A particle in a convex pentagon

The vertices are A(0, 0), B(3, 0), C(3, 2), D(2, 2) and E(0, 1). Bound the lowest eigenvalue λ of the continuum −∇² with hard walls.

Bounds are rounded outwards (lower ones down, upper ones up), and mean energies are rounded up. Gaps and errors come from the printed bounds.

Each side has a linear function d that vanishes on it, and a point's distance from it is d/|∇d|.

side | function | length | value at (2, 1) | length/distance
AB | d₁ = y | 3 | 1 | 3
BC | d₂ = 3 − x | 2 | 1 | 2
CD | d₃ = 2 − y | 1 | 1 | 1
DE | d₄ = x + 2 − 2y | √5 | 2 | 5/2
EA | d₅ = x | 1 | 2 | 1/2

The area is S = 5, the perimeter P = 9.2361, and the last column adds up to Q = 9.0000. As 2d₁ + d₂ + d₄ = 5, the inradius is R ≤ 5/(2 + 1 + √5) ≤ 0.9550. With j = 2.4048255… the first zero of J₀, the classical inequalities for convex regions give:

name | inequality | bound
Hersch | λ ≥ (π/2R)² | 2.705
Makai | λ ≥ (πP/4S)² | 2.104
Faber–Krahn | λ ≥ πj²/S | 3.633
Pólya–Szegő | λ ≤ j²Q/2S | 5.205
Pólya | λ ≤ (πP/2S)² | 8.420

Next, |∇ψ|² = (∂yψ)² + (∂xψ)². The longest chords in these directions are 2×(0, 1) (between D and (2, 0)) and 3×(1, 0) (between E and (3, 1)). On a chord t×v, the squared derivative along v costs at least π²/t², so λ ≥ π²(1/4 + 1/9) ≥ 3.564.

Barta's bound is the infimum of −∇²φ/φ for a positive φ. With φ = d₁^0.85 d₂^0.85 d₃^0.3 d₄^0.6 d₅^0.65 that ratio is

0.1275/d₁² + 0.1275/d₂² + 0.21/d₃² + 1.2/d₄² + 0.2275/d₅² + 0.51/(d₁d₃) + 2.04/(d₁d₄) + 1.02/(d₂d₄) + 1.105/(d₂d₅) − 0.72/(d₃d₄) − 0.78/(d₄d₅).

Exact Bernstein coefficients on 19 triangles show it to be at least 2.82. At (1.8, 0.9), where d = (0.9, 1.2, 1.1, 2, 1.8), it is 2.831. This bound is below Faber–Krahn's.

Crouzeix–Raviart elements prove λ₂ ≥ 8.34, so Temple's bound is mean − variance/(8.34 − mean). The trial states are d₁d₂d₃d₄d₅ times a polynomial. The mean energy and variance below belong to the polynomial that is best for Temple, and Rayleigh's upper bound has its own.

degree | terms | mean | variance | Temple | Rayleigh | gap/Rayleigh | time
0 | 1 | 5.334 | 15.897 | 0.045 | 5.334 | 99% | 8 ms
1 | 3 | 4.699 | 4.87 | 3.361 | 4.665 | 28% | 9 ms
2 | 6 | 4.795 | 3.756 | 3.735 | 4.580 | 18% | 10 ms
4 | 15 | 5.353 | 3.68 | 4.120 | 4.540 | 9.3% | 20 ms
6 | 28 | 5.5901 | 3.614 | 4.275 | 4.529 | 5.6% | 30 ms
8 | 45 | 5.693 | 3.54 | 4.355 | 4.5256 | 3.8% | 50 ms

Lehmann–Goerisch with 436 quintic finite-element functions gives 4.522834 ≤ λ ≤ 4.522836. Measured from the latter, Temple's error at degree 8 is about 61 times Rayleigh's. At D, with 153.4°, ψ grows as r^1.17, but these polynomials as r².